Classical Heisenberg spins on the hcp lattice, with J₁, J₁′, J₃, J₄ and J₄′

The infinite hcp lattice consists of the integer points (x, y, z) with x − y ≡ 0 mod 3 for even z and x − y ≡ 1 mod 3 for odd z, with metric R² = x² + xy + y² + 2z². Each site has a classical unit vector S in three dimensions, and H = Σ J Sᵢ·Sⱼ, counting each pair once, with couplings labelled by symmetry class.

class | R² | example | pairs per site
1 | 3 | (0,0,0) to (1,1,0), Δz = 0 | 3
1′ | 3 | (0,0,0) to (1,0,1), Δz = ±1 | 3
3 | 8 | (0,0,0) to (0,0,2) | 1
4 | 9 | (0,0,0) to (2,1,1), Δz = ±1 | 6
4′ | 9 | (0,0,0) to (3,0,0), Δz = 0 | 3

Bound the ground-state energy per site, E₀, for (J₁, J₁′, J₃, J₄, J₄′) = (20, −15, −1, −7, −10), (10, 3, 7, 1, 5), (−20, 2, 3, 17, −21) and (5, −3, −1, 4, 2).

Decimal bounds are rounded outwards (lower ones down, upper ones up). The field that saturates the spins is rounded up, and gaps come from the printed bounds.

The Luttinger–Tisza method relaxes |S| = 1 on every site to ⟨|S|²⟩ = 1 on average. The energy is then a quadratic form in Fourier modes, so E₀ ≥ min λ(k), where λ is the lowest eigenvalue of Λ = ½ Σ J e^(ik·r), summed over the separations r from one sublattice to another. Here k·r = ux + vy + wz, and the sublattices are those of (0,0,0) and (1,0,1). The nonzero upper entries are
Λ₁₁ = Λ₂₂ = J₁(cos(2u−v) + cos(u+v) + cos(u−2v)) + J₃ cos 2w + J₄′(cos 3u + cos(3u−3v) + cos 3v)
Λ₁₂ = (1/2)J₁′(e^(i(u+w)) + e^(i(u−w)) + e^(i(−v+w)) + e^(i(−v−w)) + e^(i(−u+v+w)) + e^(i(−u+v−w))) + (1/2)J₄(e^(i(3u−v+w)) + e^(i(3u−v−w)) + e^(i(2u+v+w)) + e^(i(2u+v−w)) + e^(i(u−3v+w)) + e^(i(u−3v−w)) + e^(i(−u−2v+w)) + e^(i(−u−2v−w)) + e^(i(−2u+3v+w)) + e^(i(−2u+3v−w)) + e^(i(−3u+2v+w)) + e^(i(−3u+2v−w)))

Symmetric points of the zone, with some exact eigenvalues, are:
k₁ = (0°, 0°, 0°): 3J₁ − 3J₁′ + J₃ − 6J₄ + 3J₄′, 3J₁ + 3J₁′ + J₃ + 6J₄ + 3J₄′
k₂ = (0°, 0°, 90°): 3J₁ − J₃ + 3J₄′ (×2)
k₃ = (120°, 0°, 0°): (2J₃ + 6J₄′ − 3J₁)/2 (×2)
k₄ = (60°, −60°, 0°): J₃ − J₁ − J₁′ − 2J₄ − J₄′, J₁′ + J₃ + 2J₄ − J₁ − J₄′
k₅ = (120°, 0°, 90°): (6J₄′ − 3J₁ − 2J₃)/2 (×2)
k₆ = (120°, 60°, 90°): −J₁ − J₃ − J₄′ (×2)

For (20, −15, −1, −7, −10), in terms of each class's mean C = ⟨Sᵢ·Sⱼ⟩, the energy per site is E = 60C₁ − 45C₁′ − C₃ − 42C₄ − 30C₄′ ≥ −178. A squared sum of the spins a, b, c, … of a cluster is never negative, and averaging it over the cluster's symmetry images constrains these means. Brackets give the classes of its pairs. Elaborate squares can do better than simple ones, but are listed only where they match the best bound from λ.
On the 5-site cluster a (0,0,0), b (1,1,0), c (0,3,0), d (−1,1,1), e (0,2,1) [ab, bc, de in class 1; ad, be, ce in 1′; ae, bd in a further class 2, with R² = 6; cd in 4; ac in 4′], ⟨|a − b − 2c + d + e|²⟩ = 8 + 4C₁ − 4C₁′ − 4C₄ − 4C₄′, so L₁ = 2 + C₁ − C₁′ − C₄ − C₄′ ≥ 0.
On the tetrahedron a (0,0,0), b (1,1,0), c (−1,2,0), d (0,−1,1) [ab, ac, bc in 1; ad in 1′; bd, cd in 4], ⟨|a + b + c − d|²⟩ = 4 + 6C₁ − 2C₁′ − 4C₄, so L₂ = 2 + 3C₁ − C₁′ − 2C₄ ≥ 0.
On the rhombus a (0,0,0), b (1,1,0), c (0,−1,1), d (1,0,1) [ab, cd in 1; ac, ad, bd in 1′; bc in 4], ⟨|c + d − a − b|²⟩ = 4 + 4C₁ − 6C₁′ − 2C₄, so L₃ = 2 + 2C₁ − 3C₁′ − C₄ ≥ 0. So E + 80 = 13L₁ + 11L₂ + 7L₃ + (1 − C₃) + 17(1 − C₄′) ≥ 0.
In floating point, λ = −58, 31, −61, −40, −59, −9 at the symmetric points. The least found is −61.6049, at k = (120°, 5.1°, 0°). A grid of N steps along each reciprocal period misses at most B(2π/N)²/8, where B sums bounds on Λ's second derivatives in those phases. With B = 4481/12, the grids N = 8, 64, 8192 (refined only where needed, in interval arithmetic) have the least λ = −59.6396, −61.5638, −61.60487, and so prove E₀ ≥ −88.5, −62.02, −61.6049, in 1 s.
Coplanar spins at azimuth k·r + φ on the site at r (one φ for each sublattice), with k = (120°, 5.1°, 0°), φ = (0°, 60°), all at polar angle 90° (as whenever none is given), have C = (−0.496249, 0.050004, 1, −0.016938, 0.976372) and E ≤ −61.6048. So −61.6049 ≤ E₀ ≤ −61.6048. Relative to the size of the upper bound, the gaps were 189% (bonds), 30% (squares) and 0.00016% (Luttinger–Tisza, all from the grid and rounding). The lower bound used only ⟨|S|²⟩ = 1, so it holds for every mode. The uniform mode has eigenvalue −58, so at magnetization M, E ≥ −61.6049 + 3.6049M², and a field h ≥ 7.21, which adds −hM, saturates the spins.

For (10, 3, 7, 1, 5), E = 30C₁ + 9C₁′ + 7C₃ + 6C₄ + 15C₄′ ≥ −67.
On the rhombus a (2,−1,0), b (0,0,0), c (3,0,0), d (1,1,0) [ab, ac, ad, bd, cd in 1; bc in 4′], ⟨|a + b + c + d|²⟩ = 4 + 10C₁ + 2C₄′, so L₄ = 2 + 5C₁ + C₄′ ≥ 0.
On the triangular bipyramid a (1,0,−1), b (2,−1,0), c (0,0,0), d (1,1,0), e (1,0,1) [bc, bd, cd in 1; ab, ac, ad, be, ce, de in 1′; ae in 3], L₅ = ⟨|a + b + c + d + e|²⟩ = 5 + 6C₁ + 12C₁′ + 2C₃ ≥ 0.
On the tetrahedron a (1,0,−1), b (2,2,0), c (0,3,0), d (1,0,1) [bc in 1; ad in 3; ab, ac, bd, cd in 4], ⟨|a + b + c + d|²⟩ = 4 + 2C₁ + 2C₃ + 8C₄, so L₆ = 2 + C₁ + C₃ + 4C₄ ≥ 0.
On the centred triangle a (0,0,0), b (3,0,0), c (1,1,0), d (0,3,0) [ac, bc, cd in 1; ab, ad, bd in 4′], ⟨|a + b + c + d|²⟩ = 4 + 6C₁ + 6C₄′, so L₇ = 2 + 3C₁ + 3C₄′ ≥ 0. So E + 95/4 = (9/4)L₄ + (3/4)L₅ + (3/2)L₆ + (17/4)L₇ + 4(1 + C₃) ≥ 0.
Here λ = 37, 38, 7, −13, −7, −22 at the symmetric points. The least found is −22.4464, at k = (−60°, 60°, 79.7°). With B = 1601/12, the grids N = 8, 64, 8192 have the least λ = −22, −22.4426, −22.4464, and so prove E₀ ≥ −32.3, −22.61, −22.4465, in 0.5 s.
Coplanar spins with k = (−60°, 60°, 79.7°), φ = (0°, −120°) have C = (−1/3, −0.05960, −0.93606, −0.05960, −1/3) and E ≤ −22.4464. So −22.4465 ≤ E₀ ≤ −22.4464. The gaps were 198% (bonds), 5.8% (squares) and 0.00045% (Luttinger–Tisza, all from the grid and rounding).

For (−20, 2, 3, 17, −21), E = −60C₁ + 6C₁′ + 3C₃ + 102C₄ − 63C₄′ ≥ −234. Better, E + 228 = 3L₆ + 63(1 − C₁) + 6(1 + C₁′) + 90(1 + C₄) + 63(1 − C₄′) ≥ 0.
Here λ = −228, −126, −30, 8, −36, 38 at the symmetric points. The least found is −228, at k₁.
Collinear spins with k = (0°, 0°, 0°), φ = (0°, 180°) have C = (1, −1, 1, −1, 1) and E = −228. So E₀ = −228. The gaps were 2.6% (bonds) and 0 (squares).

For (5, −3, −1, 4, 2), E = 15C₁ − 9C₁′ − C₃ + 24C₄ + 6C₄′ ≥ −55.
On (0,0,0), (−1,2,0), (2,1,1) [ab in 1; ac, bc in 4], L₈ = ⟨|a + b + c|²⟩ = 3 + 2C₁ + 4C₄ ≥ 0.
On the regular tetrahedron a (2,−1,0), b (0,0,0), c (1,1,0), d (1,0,1) [ab, ac, bc in 1; ad, bd, cd in 1′], ⟨|a + b + c − d|²⟩ = 4 + 6C₁ − 6C₁′, so L₉ = 2 + 3C₁ − 3C₁′ ≥ 0.
On the sites of L₂, L₁₀ = ⟨|b + c + 2d − a|²⟩ = 7 − 2C₁ − 4C₁′ + 8C₄ ≥ 0.
On (0,0,0), (3,0,0), (0,3,0) [all pairs in class 4′], ⟨|a + b + c|²⟩ = 3 + 6C₄′, so L₁₁ = 1 + 2C₄′ ≥ 0. So E + 27 = (24/5)L₈ + (11/5)L₉ + (3/5)L₁₀ + 3L₁₁ + (1 − C₃) ≥ 0.
Here λ = 5, 22, −5/2, −13, −1/2, −6 at the symmetric points. The least found is −21.8629, at k = (43.6°, −43.6°, 0°). With B = 1583/12, the grids N = 8, 64, 8192 have the least λ = −21.7522, −21.8479, −21.86285, and so prove E₀ ≥ −32.0, −22.01, −21.8629, in 0.6 s.
Coplanar spins with k = (43.6°, −43.6°, 0°), φ = (0°, 37.9°) have C = (−0.102280, 0.315906, 1, −0.565817, −0.484308) and E ≤ −21.8628. So −21.8629 ≤ E₀ ≤ −21.8628. The gaps were 152% (bonds), 23% (squares) and 0.00046% (Luttinger–Tisza, all from the grid and rounding).